Lehmann's bounds on three ¹A₁′ levels of two electrons on five charges 2/3 (regular pentagon, R = 2.5 bohr)

Two electrons move in the continuum around fixed point charges: X(1), X(2), X(3), X(4) and X(5) go round a regular pentagon of side R, where R = 2.5. In atomic units Ĥ = h₁ + h₂ + 1/r₁₂, with h = −∇²/2 − (2/3)/r_X(1) − (2/3)/r_X(2) − (2/3)/r_X(3) − (2/3)/r_X(4) − (2/3)/r_X(5). Energies omit the Coulomb energy among the centres, 5·(4/9)/2.5 + 5·(4/9)/4.045 ≈ 1.438. The point group is D5h, with X(1) at (2.13, 0, 0) and the others placed by symmetry. In the sector ¹A₁′ (totally symmetric), the levels are E₀ ≤ E₁ ≤ …, with each multiplet counted once. Enclose the lowest few together.

Energy bounds are rounded outwards (lower ones and ρ down, upper ones up), and certified gaps are rounded up. Heights above E₀ and their percentages come from the printed bounds.

The states of h below −0.271 are counted by the eigenvalues above 1 of its Birman–Schwinger kernel. Expanding that in 1425 Sturmians, with a bound on the rest, shows that eigenvalue number 29 is at most 0.959, so there are only 28: 5×a₁′ + 4×e₁′ + 3×a₂″ + 3×e₂′ + 2×e₁″ + e₂″. Gaussian orbitals |i⟩ approximate those, and 2×e₂′ + 2×a₁′ + e₁″ + e₁′ more allow for correlation. Bounds on their residuals prove h ≥ Σ eᵢ|i⟩⟨i| − 0.271(1 − P), where P projects on all 38. These are the main ones used below, with their radius about the centre of charge and their e:

orbital | √⟨r²⟩ | e
1a₁′ | 2.18 | −1.2468
1e₁′ | 2.67 | −0.9934
2a₁′ | 4.1 | −0.6118
3a₁′ | 4.3 | −0.5140
2e₁′ | 5.4 | −0.4737
4a₁′ | 7.3 | −0.3520
5a₁′ | 7.9 | −0.3041

Without repulsion a configuration has its bare energy, the sum of its e. A state with an electron outside P is only known to lie above −1.2468 − 0.271 = −1.5178, a ceiling on every bound from these orbitals. Bazley's projection restores part of the repulsion: by Cauchy–Schwarz, 1/r₁₂ is at least the operator that is (Q r₁₂ Q)⁻¹ on a set Q of configurations and 0 elsewhere, so that replacement lowers every level.

Alone in Q, a configuration is lifted by 1/⟨r₁₂⟩, which is less than its true ⟨1/r₁₂⟩, while the others stay at their bare energies. The lowest few are:

sector | configuration | bare | ⟨r₁₂⟩ | bare + 1/⟨r₁₂⟩ | ⟨1/r₁₂⟩
¹A₁′ | (1a₁′)² | −1.2468 − 1.2468 = −2.4936 | 2.835 | −2.14 | 0.452
¹A₁′ | (1e₁′)² | −0.9934 − 0.9934 = −1.9868 | 3.370 | −1.69 | 0.435
¹A₁′ | 1a₁′ 2a₁′ | −1.2468 − 0.6118 = −1.8586 | 4.196 | −1.62 | 0.343
¹A₁′ | 1a₁′ 3a₁′ | −1.2468 − 0.5140 = −1.7608 | 4.479 | −1.54 | 0.276
¹A₁′ | 1a₁′ 4a₁′ | −1.2468 − 0.3520 = −1.5988 | 7.084 | −1.46 | 0.199
¹A₁′ | 1a₁′ 5a₁′ | −1.2468 − 0.3041 = −1.5509 | 7.722 | −1.42 | 0.165
¹A₁′ | 1e₁′ 2e₁′ | −0.9934 − 0.4737 = −1.4671 | 5.489 | −1.28 | 0.265

That projection supplies a ρ ≤ Eₙ. Take the lowest n Ritz functions ψ of K correlated Gaussians, with upper bounds λ and residuals r = (Ĥ − λ)ψ. If their matrix of (Ĥ − x)(Ĥ − ρ) has k negative eigenvalues, then at least k levels lie between x and ρ, so Eₙ₋ₖ > x. That is Lehmann's bound. Even with half its kinetic energy, h is certified to stay above −1.5. So with T the electrons' kinetic energy and any s > 0, Ĥ + c ≥ (T + s)/2 for c = 3 + s/2. Dividing the product by Ĥ + c gives a weighted bound, in which (ρ + c)μ takes the place of ‖r‖² when x is near λ, for a certified μ ≥ 2⟨r|(T + s)⁻¹|r⟩. For comparison, "one by one" estimates the gap from applying that to single functions from the top down, each taking as its ρ the better of the result for the level above and Bazley's bound on it.

¹A₁′ has 7·8/2 (a₁′⊗a₁′) + 5·6/2 (e₁′⊗e₁′) + 3·4/2 (a₂″⊗a₂″) + 5·6/2 (e₂′⊗e₂′) + 3·4/2 (e₁″⊗e₁″) + 1·2/2 (e₂″⊗e₂″) = 71 configurations. With Q made from the lowest orbitals:

orbitals | size of Q | E₀ ≥ | E₁ ≥ | E₂ ≥ | E₃ ≥
1 | 1 | −2.1410 | −1.9868 | −1.8586 | −1.7608
3 | 2 | −2.1323 | −1.8586 | −1.7608 | −1.6479
4 | 3 | −2.1308 | −1.8586 | −1.7608 | −1.6475
6 | 4 | −2.1302 | −1.8586 | −1.7608 | −1.6364
9 | 7 | −2.1227 | −1.7608 | −1.6426 | −1.5988
13 | 14 | −2.1213 | −1.6360 | −1.5988 | −1.5931
20 | 24 | −2.1197 | −1.6334 | −1.5932 | −1.5509
28 | 41 | −2.1193 | −1.6314 | −1.5930 | −1.5204
33 | 56 | −2.1162 | −1.6264 | −1.5898 | −1.5200
38 | 71 | −2.1147 | −1.6201 | −1.5894 | −1.5186

Take n = 3, ρ = −1.519, s = 0.5 and c = 3.25. In brackets is each Ritz value's gap to its weighted lower bound, with both rounded outwards:

K | λ₀ | λ₁ | λ₂ | seconds
6 | −2.100 (0.505) | −1.592 (0.567) | −1.555 (0.543) | 0.5
12 | −2.1059 (0.0223) | −1.602 (0.248) | −1.5805 (0.2297) | 1.0
24 | −2.1084 (0.0045) | −1.607 (0.045) | −1.5847 (0.0489) | 3.6
48 | −2.10894 (0.00069) | −1.6087 (0.0075) | −1.5854 (0.0108) | 12
96 | −2.109017 (0.000100) | −1.6088 (0.0012) | −1.5856 (0.0012) | 47
192 | −2.109028 (0.000013) | −1.60890 (0.00016) | −1.58561 (0.00017) | 190

At K = 192, the certified gaps compare with the estimates from the matrix's diagonal alone:

level | ‖r‖²/(ρ − λ) | unweighted gap | μ(ρ + c)/(ρ − λ) | weighted gap | one by one
E₀ | 0.00416/0.590028 ≈ 0.0071 | 0.0072 | 4.10×10⁻⁶·1.731/0.590028 ≈ 1.2×10⁻⁵ | 0.000013 | 1.3×10⁻⁵
E₁ | 0.00598/0.08990 ≈ 0.067 | 0.067 | 7.91×10⁻⁶·1.731/0.08990 ≈ 0.00015 | 0.00016 | 0.00057
E₂ | 0.00354/0.06661 ≈ 0.053 | 0.054 | 5.91×10⁻⁶·1.731/0.06661 ≈ 0.00015 | 0.00017 | 0.00015

level | leading configurations (uncertified) | best enclosure | height above E₀
E₀ | (1a₁′)² 91%, (1e₁′)² 5% | [−2.109041, −2.109028] | —
E₁ | (1e₁′)² 72%, 1a₁′ 3a₁′ 7% | [−1.60906, −1.60890] | [0.499968, 0.500141] (±0.017%)
E₂ | 1a₁′ 2a₁′ 66%, 1a₁′ 4a₁′ 14% | [−1.58578, −1.58561] | [0.523248, 0.523431] (±0.017%)